The ground-state spin of Cr₈Ni as a ring of 9

Sites 1…8 are Cr³⁺ (s = 3/2); site 9 is Ni²⁺ (s = 1). H = Σ J Sᵢ·Sⱼ over 9 bonds (model values, cm⁻¹):
J = 48 on 1–9, 8–9
J = 12 on 1–2, 2–3, 3–4, 4–5, 5–6, 6–7, 7–8
Without diagonalizing, which total spin from 0 to 13 has the least energy E(S)? M is the total Sᶻ.

Bounds are rounded outwards (lower ones down, upper ones up) unless marked “about”. Differences and the percentage come from the printed bounds.

Lieb–Mattis fails on the loop 1–2–3–4–5–6–7–8–9–1, with its 9 antiferromagnetic bonds. A best collinear state turns 2, 4, 6, 9 down and frustrates 7–8, for an energy −333 + 2×27 = −279 and |M| = 2. Others tie with it at |M| = 1.

S(A) sums the spins on the sites A, and a ⊗ b → c gives the sizes of two spins and of their sum. In a coupled state Sᵢ acts as gᵢS(A) (projection theorem), with g = 1 at first. Joining A to B adds the energy K times the product S(A)·S(B), where K = Σ J gᵢgⱼ over the bonds between them:
  Align S(1,8) to 3: g = 1/2.
  Align S(2,4) to 3: g = 1/2.
  Align S(5,7) to 3: g = 1/2.
  S(5,7) with S₆, 3 ⊗ 3/2 → 3/2: product (3.75 − 12 − 3.75)/2 = −6, K = 2×12×(1/2) = 12, energy −72; g scales by (12 − 6)/3.75 = 8/5 and −3/5.
  S(1,8) with S₉, 3 ⊗ 1 → 2: product (6 − 12 − 2)/2 = −4, K = 2×48×(1/2) = 48, energy −192; g scales by (12 − 4)/6 = 4/3 and −1/3.
  S(2,4) with S₃, 3 ⊗ 3/2 → 3/2: product (3.75 − 12 − 3.75)/2 = −6, K = 2×12×(1/2) = 12, energy −72; g scales by (12 − 6)/3.75 = 8/5 and −3/5.
  S(2,3,4) with S(5,6,7), 3/2 ⊗ 3/2 → 2: product (6 − 3.75 − 3.75)/2 = −0.75, K = 12×(4/5)×(4/5) = 7.68, energy −5.76; g scales by 1/2 and 1/2.
  S(1,8,9) with S(2…7), 2 ⊗ 2 → 0: product (0 − 6 − 6)/2 = −6, K = 2×12×(2/5)×(2/3) = 6.4, energy −38.4.
So min E ≤ −2×72 − 192 − 5.76 − 38.4 = −380.16, with S = 0. A matrix-product state certifies E(0) ≤ −415.23. Any sector with a lower bound above that is out.

Split H − 48M into solvable pieces, whose minima add up to a lower bound. M′ is a piece's own M:
  12 S₁·S₂ − 24M′ is least at 3/2 ⊗ 3/2 → 1: 12×(−2.75) − 24×1 = −57; likewise S₇·S₈
  16 S₁·S₉ − 24M′ is least at 3/2 ⊗ 1 → 1/2: 16×(−2.5) − 24×(1/2) = −52; likewise S₈·S₉
  12 S₂·S₃ − 24M′ is least at 3/2 ⊗ 3/2 → 1: 12×(−2.75) − 24×1 = −57; likewise S₆·S₇
  12 S₃·S₄ − 24M′ is least at 3/2 ⊗ 3/2 → 1: 12×(−2.75) − 24×1 = −57; likewise S₅·S₆
  12 S₄·S₅ − 24M′ is least at 3/2 ⊗ 3/2 → 1: 12×(−2.75) − 24×1 = −57
  32 S₉·S(1,8) is least at 1 ⊗ 3 → 2: 32×(−4) = −128
Bonds in several pieces get their full J: 32 + 16 = 48 on 1–9 (and bonds equivalent by symmetry). The pieces' fields total 2×24 = 48 on every site. The sum is −2×57 − 2×52 − 2×57 − 2×57 − 57 − 128 = −631, so at M = S, E(S) ≥ −631 + 48S. That reaches −415.23 at S ≈ 4.50, and excludes S ≥ 5.

A moment bound minimizes ⟨H⟩ requiring only ⟨O†O⟩ ≥ 0 for spin polynomials O of a given degree (at degree 3, scalars and vectors on connected sites), and that S² acts as S(S+1) in the moments used. Optimality adds two facts about a sector's lowest state: ⟨[H, Sᵢ·Sⱼ×Sₖ]⟩ = 0, and ⟨[O, [H, O]]⟩ ≥ 0 for O = Σ c Sᵢ·Sⱼ. Certified bounds on E(S) (costs are for S = 0), with a dash where one wasn't run:
S | multiplets | degree 1 (20 moments, <0.1 s) ≥ | degree 2 (366, 0.4 s) ≥ | + optimality (366, 0.8 s) ≥ | + degree 3 (798, 2 s) ≥ | trial ≤
0 | 1000 | −547.66 | −418.61 | −417.96 | −415.99 | −415.23
1 | 2764 | −545.54 | −416.69 | −415.89 | −413.95 | −412.27
2 | 3905 | −533.90 | −406.15 | – | – | –
3 | 4256 | −516.41 | −388.80 | – | – | –
4 | 3900 | −493.02 | −364.71 | – | – | –
The spins not listed are already excluded.

Degree 1 removes none; degree 2 removes S = 2, 3 and 4; optimality removes none; degree 3 removes S = 1. E(0) is enclosed to 0.76 cm⁻¹ (0.18% of 415.23). So the ground state has S = 0, and not the collinear 1 or 2. The lowest level of another spin lies between −413.95 + 415.23 = 1.28 and −412.27 + 415.99 = 3.72 cm⁻¹ higher. In H − hM, no higher spin crosses before h = 1.28 cm⁻¹, about 1.4 T at g = 2 (0.9337 cm⁻¹ per tesla).

Uncertified, symmetrized ⟨Sᵢ·Sⱼ⟩ at S = 0 in the last relaxation (trial state in brackets), for one bond of each symmetry class: −2.82 (−2.81) on 1–2, −1.95 (−1.95) on 1–9, −2.49 (−2.47) on 2–3, −3.00 (−3.00) on 3–4, −2.44 (−2.42) on 4–5.